One electron on the bare nuclei of fluoromethane

The 5 nuclei of CH₃F are fixed by this idealized Z-matrix, in bohr and degrees:
C1
F2 C1 2.55
H3 C1 2.05 F2 109
H4 C1 2.05 F2 109 H3 120
H5 C1 2.05 F2 109 H3 −120
One nonrelativistic electron in ℝ³ has H = −½Δ − Σ Zᵢ/rᵢ in atomic units. We enclose the deepest levels of this ion, CH₃F¹⁷⁺.

Bounds are rounded outwards (lower ones down, upper ones up). Percentages come from the printed numbers.

Near a nucleus Z, the other 4 attract by Φ + U₁ + U₂ + …, where the multipole Uₗ has the angular mean square (Mₗrˡ)²/(2l+1), so M₁ is the field. Its 1s level should be near e = −Z²/2 − Φ. Distances are shown rounded, but all sums use them unrounded.
C1: Φ = 9/2.55 + 3×1/2.05 ≈ 4.993, so e ≈ −22.993. The fields, 1.4 from F2, 0.24 from H3, 0.24 from H4 and 0.24 from H5, combine to M₁ = 1.15; M₂ = 0.424 and M₃ = 0.303.
F2: Φ = 6/2.55 + 3×1/3.76 ≈ 3.152, so e ≈ −43.652. The fields, 0.92 from C1, 0.071 from H3, 0.071 from H4 and 0.071 from H5, combine to M₁ = 1.10; M₂ = 0.396 and M₃ = 0.146.

Cutting space into disjoint balls and their exterior, with Neumann conditions, lowers every level. For a nucleus alone in a ball of radius d, the slopes of hydrogen's regular s and p solutions at Zd give floors, in units of Z²: F (d = 1.2) has its first two levels above −0.501×81 and −0.136×81; C (d = 0.9) has its first two levels above −0.504×36 and −0.183×36; H (d = 0.6) has no level under −2.557. In F2's ball the others attract by at most Σ Z/(distance − 1.2) ≈ 6/1.35 + 3×1/2.56, which rounds up to 5.7. The exterior's potential is harmonic, so it is lowest on some ball's surface. For each ball, here are that attraction, the floors under its first two levels, and the floor under the potential on its surface.
ball | others | first | second | surface
C1 | 8.1 | −26.3 | −14.7 | −14.8
F2 | 5.7 | −46.3 | −16.8 | −13.2
H3 (the worst H) | 7.8 | −10.4 | – | −9.5
So at most 2 levels lie under ρ = −16.8, set by F2's second level, and the ground energy is at least −46.3, against −162 for the united atom.

With that count, Temple's lower bound lies about σ²/(−16.8 − e) under the energy of a trial function with variance σ². A plain 1s has σ² ≈ M₁²/Z² + 9M₂²/2Z⁴ + 45M₃²/Z⁶. The factor 1 + Σ Uₗ(1/(lZ²) + r/((l+1)Z)), over l ≤ L, cancels those multipoles and gains about 9M₁²/4Z⁴ + 15M₂²/2Z⁶ + 525M₃²/8Z⁸.
C1: σ² ≈ 1.15²/36 + 0.424²/288 + 0.303²/1037 ≈ 0.037, and with every remainder bounded it is at most 0.039, costing 0.039/6.19 = 0.0063. Polarizing gains 0.0023 + 2.9×10⁻⁵ + 3.6×10⁻⁶, and leaves σ² ≤ 0.0011, 0.00022, 8.9×10⁻⁵ for L = 1, 2, 3.
F2: σ² ≈ 1.10²/81 + 0.396²/1458 + 0.146²/11810 ≈ 0.015, and with every remainder bounded it is at most 0.016, costing 0.016/26.9 = 0.00059. Polarizing gains 0.00041 + 2.2×10⁻⁶ + 3.2×10⁻⁸, and leaves σ² ≤ 0.00013, 3.8×10⁻⁶, 1.5×10⁻⁶ for L = 1, 2, 3.

Lehmann's method treats the 2 functions together: if (H−λ)(H−ρ) is negative on the span of m of them, m levels lie between λ and ρ. Terms between sites are bounded by Cauchy–Schwarz. This and Ritz's upper bounds take 0.1 s of interval arithmetic. The table has each level's enclosure without polarization, its widths before rounding as L grows, and the best enclosure.
level | near | L=0 | widths at L=1, 2, 3 | best | width/Φ
1 | F2 | [−43.65220, −43.65162] | 5×10⁻⁶, 1×10⁻⁷, 5×10⁻⁸ | [−43.65204855, −43.65204849] | 2×10⁻⁶%
2 | C1 | [−22.9991, −22.9928] | 0.0002, 3×10⁻⁵, 1×10⁻⁵ | [−22.99520, −22.99518] | 0.0004%

To more digits C1's e is in [−22.9928264, −22.9928263], so level 2 lies between 0.00235 and 0.00238 below it. The balls' −46.3 was 6.1% too low.